Quantum Max Cut on a polyhedron of 14 triangles and 3 quadrilaterals

On 12 qubits, hᵢⱼ = (1 − SWAPᵢⱼ)/2 projects on a singlet. Bound the top eigenvalue λ of Σ hᵢⱼ over the 27 edges 1–2, 1–3, 1–8, 1–10, 2–3, 2–4, 2–8, 3–4, 3–5, 3–12, 4–5, 4–6, 4–7, 5–6, 5–11, 5–12, 6–7, 6–9, 7–8, 7–9, 8–9, 8–10, 9–10, 9–11, 10–11, 10–12, 11–12.

Bounds are rounded outwards (lower ones down, upper ones up). Percentages come from the printed bounds, and the share of λ that the matching achieves is rounded down.

Any state's score bounds λ from below. A maximum cut, {1,4,6,8,11,12} | {2,3,5,7,9,10}, misses 1–8, 2–3, 3–5, 4–6, 7–9, 9–10, 11–12, and scores 20/2 as a product state. Singlets on the matching 1–10, 2–8, 3–12, 4–7, 5–11, 6–9 leave 1/4 on the other edges, and score 6 + 21/4 = 11.25.

From above, a star of d edges has Σh ≤ (d+1)/2, so the positive parts of 2⟨h⟩ − 1 form a fractional matching. Its dual, yᵢ + yⱼ ≥ 1 with y = 1/2 on every vertex, gives λ ≤ (27 + 6)/2 = 16.5.

Squares of Hermitian operators are nonnegative, and expand by h² = h and {hᵢⱼ, hᵢₖ} = (hᵢⱼ + hᵢₖ − hⱼₖ)/2. Images are under the 6 symmetries generated by (1 2)(3 8)(4 10)(5 9)(6 11)(7 12) and (1 7 11)(2 6 12)(3 4 5)(8 9 10).
  (9 − 4(h₁,₂ + h₁,₃ + h₁,₈) − 5h₁,₁₀)² = 81 − 30(h₁,₂ + h₁,₃ + h₁,₈) − 35h₁,₁₀ − 8(h₂,₃ + h₂,₈ + h₃,₈) − 10(h₂,₁₀ + h₃,₁₀ + h₈,₁₀), weight 3, 6 images
  (9 − 4(h₁,₃ + h₃,₁₂) − 3(h₂,₃ + h₃,₄ + h₃,₅))² = 81 − 30(h₁,₃ + h₃,₁₂) − 24(h₂,₃ + h₃,₄ + h₃,₅) − 6(h₁,₂ + h₁,₄ + h₁,₅ + h₂,₁₂ + h₄,₁₂ + h₅,₁₂) − 8h₁,₁₂ − 4.5(h₂,₄ + h₂,₅ + h₄,₅), weight 4, 6 images
  (3 − 2(h₁,₂ + h₁,₃ + h₂,₃))² = 9 − 6(h₁,₂ + h₁,₃ + h₂,₃), weight 1, 6 images
The weighted sum is ≥ 0, with constant 6×3×81 + 6×4×81 + 6×9 = 3456. Dropping non-edges, each coefficient of −h should reach 240:
  1–2, 6–7, 11–12: 2×3×30 + 2×4×6 + 2×6 = 240
  1–3, 2–8, 4–7, 5–11, 6–9, 10–12: 3×30 + 3×8 + 4×30 + 6 = 240
  1–8, 2–3, 4–6, 5–12, 7–9, 10–11: 3×30 + 3×8 + 4×24 + 4×6 + 6 = 240
  1–10, 2–4, 3–12, 5–6, 7–8, 9–11: 3×35 + 4×4.5 + 4×30 = 243
  3–4, 3–5, 4–5, 8–9, 8–10, 9–10: 3×10 + 2×4×24 + 4×4.5 = 240
So λ ≤ 3456/240 = 14.4.

Diagonalization certifies 13.2388 ≤ λ ≤ 13.2389. Measured from the lower end, the stars are 25% off and these squares 8.8%. At level k of a hierarchy, a semidefinite program finds the best sum of squares of degree-k polynomials in Paulis or swaps:
  Pauli level 1 (14 moments): λ ≤ 17.9343, 35% off
  swap level 1 (284 moments, 0.1 s): λ ≤ 13.4806, 1.8% off
  Pauli level 2 (284 moments, 0.2 s): λ ≤ 13.3726, 1.0% off

Uncertified ⟨h⟩ at swap level 1 (in brackets, the top eigenstate), for one edge of each symmetry class: 0.48 (0.44) on 1–2, 0.65 (0.68) on 1–3, 0.30 (0.23) on 1–8, 0.65 (0.69) on 1–10, 0.41 (0.40) on 3–4.

Total spin 6 scores 0. For each lower total spin S, the top eigenvalue, and its bound from swap level 1 with ⟨hS²⟩ = S(S+1)⟨h⟩ imposed:
  S = 5, irrep [11,1], dimension 12 − 1 = 11: x/2 ≈ 3.589, where x³ − 14x² + 59x − 72 = 0; bound 3.802
  S = 4, irrep [10,2], dimension 66 − 12 = 54: 6.774; bound 7.147
  S = 3, irrep [9,3], dimension 220 − 66 = 154: 9.415; bound 9.767
  S = 2, irrep [8,4], dimension 495 − 220 = 275: 11.198; bound 11.674
  S = 1, irrep [7,5], dimension 792 − 495 = 297: 12.472; bound 12.904
  S = 0, irrep [6,6], dimension 924 − 792 = 132: 13.239; bound 13.481
Only S = 0 has a bound reaching λ.

By the printed squares alone, the matching achieves 11.25/14.4 ≥ 78.1% of λ.